Stark shift of singlet HGeF at 60 kV/cm

Treat singlet HGeF as a rigid rotor with principal axes a, b and c, ignoring nuclear spin. Its calculated dipole (B3LYP/def2-TZVPPD) is 2.02 D along the a axis and 0.18 D along the b axis. With no angular momentum about the field, a state is a function of the field's direction n = (x, y, z) in the frame (a, b, c). In GHz, with its rounded rotational constants, a coupling of 0.5034 per D·kV/cm and L = −i n×∇ on the unit sphere,

H = 197 L_x² + 10.6 L_y² + 10.1 L_z² − 61x − 5.4y.

Bound its lowest eigenvalue E, and how well 60 kV/cm orients the dipole. All claims are about this model, not about experiment.

Bounds, including derived ones and any figure marked "at least", are rounded outwards (lower ones down, upper ones up), and the field term's minimum is rounded down. Gaps and percentages come from the printed bounds.

The field term alone gives E ≥ −61.2386. To use the kinetic energy, take Barta's bound E ≥ min Hψ/ψ with ψ = exp(k·n). The linear part of this local energy is (20.7k_x − 61)x + (207.1k_y − 5.4)y, when k_z = 0, and the rest is −197(n×k)_x² − 10.6(n×k)_y² − 10.1(n×k)_z². Cancelling the linear part, with k ≈ (2.95, 0.0261, 0), proves E ≥ −92.2, worse than before. The better choice k = (1.43, 0.023, 0) has

Hψ/ψ ≈ −31.399x − 0.637y − 0.005x² + 0.664xy − 20.653y² − 21.78z².

Add 21.79(x² + y² + z² − 1), which is zero, and complete the squares:

21.78(x + 0.01525y − 0.7207)² + 1.131(y − 0.06978)² + 0.009847z² − 33.11.

Done in exact fractions, this gives E ≥ −33.11.

From above, k = (1.7, 0.02, 0) has |⟨n⟩| = coth 2|k| − 1/(2|k|) = 0.708132, with |k| = 1.70012, and energy (0.708132/1.70012)(10.35·1.7² + 103.55·0.02² − 61·1.7 − 5.4·0.02). Hence E ≤ −30.76.

For a convergent ladder, keep the spherical harmonics up to J, and within the rest replace the field term by its minimum, about −61.2386. That lowers H and leaves only shell J + 1 coupled; higher shells lie above 10.1(J + 2)(J + 3) − 61.2386. At J = 0 the coupled levels solve E = −61²/[3(−40.54 − E)] − 5.4²/[3(145.86 − E)], the rest of shell 1 lies at 146.36, and the bound is the least of all these.

J | lower | Ritz (upper) | gap/|E| | time
0 | −61 | 0 | 197% | 5 ms
1 | −38 | −26 | 39% | 5 ms
2 | −31.15 | −30.60 | 1.8% | 5 ms
3 | −30.927 | −30.914 | 0.042% | 6 ms
4 | −30.92365 | −30.92351 | 0.00045% | 7 ms
5 | −30.923626 | −30.923624 | 6.5×10⁻⁶% | 8 ms

So the exponentials miss E by 7.1% from below and 0.53% from above, and the ladder passes them at J = 2 and J = 3. Second-order perturbation theory, −(61²/20.7 + 5.4²/207.1)/3 = −60.0, is too low by at least 29. Harmonic libration about the field, with quanta 35.17 and 38.42, gives half their sum less 61.2386, or −24.44, too high by at least 6.4. Taken alone, the dipole along a gives [−30.896, −30.895] and the dipole along b gives [−0.046932, −0.046931]; their sum is too low by at least 0.018.

E is concave in the field, and its slope against the relative field is −√(61² + 5.4²)⟨cos⟩, for the angle between dipole and field. At 59.4 and 60.6 kV/cm it is at least −30.49319 and −31.355, against at most −30.92362 midway. So (−30.49319 + 30.92362)/0.01 ≤ √(61² + 5.4²)⟨cos⟩ ≤ (−30.92362 + 31.355)/0.01, and for singlet HGeF ⟨cos⟩ lies in [0.7028, 0.7045]. The last Ritz state has ⟨n⟩ = (0.705, 0.01, 0), uncertified, for a dipole along (0.996, 0.088, 0). The next eigenvalue of this H, 20.7 above E without a field, lies in [26.82475, 26.82480] by the last row's matrices, which is 57.7483 to 57.7485 above it.

Gaps and ratios use the printed bounds unless stated. Intermediate decimals and uncertified values are each rounded from full precision, but the libration estimate uses the printed ones. The comparisons with E use the table's best bounds, which are tighter than the worked exponentials'.